Blume–Capel model on the strained honeycomb lattice, with J₁, J₂, J₃ and D

The infinite strained honeycomb lattice has sites (0,0), (0,2), repeated with periods (1,3) and (−1,3), with metric R² = 4x² + y². Each site has a spin S = 0 or ±1, and H = Σ J SᵢSⱼ + Σ D Sᵢ², counting each pair once, with couplings labelled by symmetry class.

class | R² | example | pairs per site
1 | 4 | (0,0) to (0,2) | 1/2
2 | 5 | (1,−1) to (0,0) | 1
3 | 13 | (0,0) to (1,3) | 2

Bound the ground-state energy per site, E₀, for (J₁, J₂, J₃, D) = (4, 2, 1, 1), (12, −5, −3, 4), (8, −5, −3, −1) and (5, −2, 1, 3).

With spatial averages Q = ⟨S²⟩ and C = ⟨SᵢSⱼ⟩, the energy per site is E = (1/2)J₁C₁ + J₂C₂ + 2J₃C₃ + DQ. An inequality that holds in every state of a small cluster can be averaged over all the cluster's symmetry images. That makes it a linear constraint on these moments in any configuration, periodic or not. Below, a, b, c, … are the values on a cluster's sites, in order, and brackets give the classes of their pairs. Each step adds a constraint that the last optimum violates, and minimizes E again. The steps were picked from a wider search, with the final certificate known.

For (4, 2, 1, 1), E = Q + 2C₁ + 2C₂ + 2C₃. Term by term, E ≥ −6 at the moments (Q, C₁, C₂, C₃) = (0, −1, −1, −1).
On the pair a (1,−1), b (0,0) [in class 2], a² + b² + 2ab ≥ 0 in all 3² states, so L₁ = Q + C₂ ≥ 0. It was −1 at the last optimum; now linear programming gives E ≥ −5 at (1, −1, −1, −1).
On the triangle a (1,−1), b (0,0), c (0,2) [bc in class 1; ab in 2; ac in 3], ab + ac + bc ≥ −1 in all 3³ states, so L₂ = 1 + C₁ + C₂ + C₃ ≥ 0. It was −2; now E ≥ −2 at (0, −1, 0, 0).
On the sites of L₂, a² + c² + ab + 2ac + bc ≥ 0 in all 3³ states, so L₃ = 2Q + C₁ + C₂ + 2C₃ ≥ 0. It was −1; now E ≥ −5/3 at (1/3, −1, −1/3, 1/3).
On the sites of L₂, b² + c² + ab + ac + 2bc ≥ 0 in all 3³ states, so L₄ = 2Q + 2C₁ + C₂ + C₃ ≥ 0. It was −4/3; now E ≥ −7/5 at (3/5, −1/5, −3/5, −1/5).
On the sites of L₂, a² + b² + 2ab + ac + bc ≥ 0 in all 3³ states, so L₅ = 2Q + C₁ + 2C₂ + C₃ ≥ 0. It was −2/5; now E ≥ −4/3 at (2/3, −1/3, −1/3, −1/3).
The certificate is E + 4/3 = (4/3)L₂ + (1/6)L₃ + (1/6)L₄ + (1/6)L₅, in which no term is negative. From above, a search of periodic cells suggests S = −1 where y ≡ 0, 5 mod 9; S = +1 for 3, 8; otherwise S = 0 (6-site cell). Per cell SᵢSⱼ sums to −1 over 3, −2 over 6 and −4 over 12 pairs, which matches the optimum, so E₀ = −4/3.
Relative to the ordering energy (a uniformly random configuration’s energy minus this one’s), 2/3 + 4/3 = 2, the gap went 233%, 183%, 33%, 17%, 3.3%, 0, and dropping one constraint reopens it to 33% (L₂), 8.3% (L₃), 8.3% (L₄) or 3.3% (L₅). For general couplings the multipliers are (J₁ + 2J₂ + 4J₃ − 4D)/6 on L₂, (8J₃ + D − J₁ − 2J₂)/6 on L₃, (2J₁ − 2J₂ − 4J₃ + D)/6 on L₄ and (4J₂ + D − J₁ − 4J₃)/6 on L₅. Varying D alone, the proof holds for 0 ≤ D ≤ 3. Below 0 the structure is beaten by S = −1 where y ≡ 0 mod 3; otherwise S = +1 (2-site cell), with moments (1, −1, −1, 1).

For (12, −5, −3, 4), E = 4Q + 6C₁ − 5C₂ − 6C₃. With L₁ to L₅, E ≥ −17 at (0, −1, 1, 1).
On (0,0), (1,3) [in class 3], the integer N = b−a has ⟨N⟩ = 0 and ⟨N²⟩ = 2Q − 2C₃, so N(N−1) ≥ 0 gives L₆ = Q − C₃ ≥ 0. It was −1; now E ≥ −13 at (1, −1, 1, 1).
On the sites of L₂, (b+c−2a)(b+c−2a−1) ≥ 0 gives L₇ = 3Q + C₁ − 2C₂ − 2C₃ ≥ 0. It was −2; now E ≥ −8 at (1, −1, 0, 1).
On the sites of L₂, (b+2c−3a)(b+2c−3a−1) ≥ 0 gives L₈ = 7Q + 2C₁ − 3C₂ − 6C₃ ≥ 0. It was −1; now E ≥ −23/3 at (1, −1, 1/3, 2/3).
On the sites of L₂, −ab − ac + bc ≥ −1 in all 3³ states, so L₉ = 1 + C₁ − C₂ − C₃ ≥ 0. It was −1; now E ≥ −45/11 at (5/11, −7/11, 1/11, 3/11).
On the sites of L₂, b² + c² − ab − ac + 2bc ≥ 0 in all 3³ states, so L₁₀ = 2Q + 2C₁ − C₂ − C₃ ≥ 0. It was −8/11; now E ≥ −10/3 at (2/3, −1/3, 0, 2/3).
On the sites of L₂, a² + c² − ab − 2ac + bc ≥ 0 in all 3³ states, so L₁₁ = 2Q + C₁ − C₂ − 2C₃ ≥ 0. It was −1/3; now E ≥ −3 at (3/5, −1/5, 3/5, 1/5).
The certificate is E + 3 = 3L₉ + L₁₀ + L₁₁. Take S = −1 where y ≡ 0 mod 3; otherwise S = +1 (2-site cell). Per cell SᵢSⱼ sums to −1 over 1, −2 over 2 and 4 over 4 pairs, and the moments are (1, −1, −1, 1), so E₀ = −3.
Relative to the ordering energy, 8/3 + 3 = 17/3, the gap went 247%, 176%, 88%, 82%, 19%, 5.9%, 0, and dropping one constraint reopens it to 35% (L₉), 13% (L₁₀) or 5.9% (L₁₁).

For (8, −5, −3, −1), E = −Q + 4C₁ − 5C₂ − 6C₃. With L₁ to L₁₁, E ≥ −8 at (1, 1, 1, 1).
The certificate is E + 8 = 4L₉ + (1 − Q) + (1 − C₂) + 2(1 − C₃). Take S = +1 everywhere. Per cell SᵢSⱼ sums to 1 over 1, 2 over 2 and 4 over 4 pairs, which matches the optimum, so E₀ = −8.
Relative to the ordering energy, −2/3 + 8 = 22/3, dropping one constraint reopens the gap to 18% (L₉). As C₁ = 1 + L₉ − (1 − C₂) − (1 − C₃), and C₁ ≤ 1 always, any configuration within ε of E₀ has 1 − ε ≤ C₁ ≤ 1.

For (5, −2, 1, 3), E = 3Q + (5/2)C₁ − 2C₂ + 2C₃. With L₁ to L₁₁, E ≥ −7/2 at (1, −1, 1, −1).
The certificate is E + 7/2 = (7/6)L₃ + (1/3)L₁₀ + (2/3)(1 + C₁) + (17/6)(1 − C₂). Take S = −1 where y ≡ 0, 5 mod 6; otherwise S = +1 (4-site cell). Per cell SᵢSⱼ sums to −2 over 2, 4 over 4 and −8 over 8 pairs, which matches the optimum, so E₀ = −7/2.
Relative to the ordering energy, 2 + 7/2 = 11/2, dropping one constraint reopens the gap to 9.1% (L₃). Dropping just L₁₀ costs nothing. The simpler choice of S = −1 where y ≡ 0 mod 3; otherwise S = +1 (2-site cell) has moments (1, −1, −1, 1), so the certificate's nonzero terms are L₃ = 2 and 1 − C₂ = 2, and it lies (7/6)·2 + (17/6)·2 = 8 above the lower bound.

The searches whose results were kept took 0.2 s.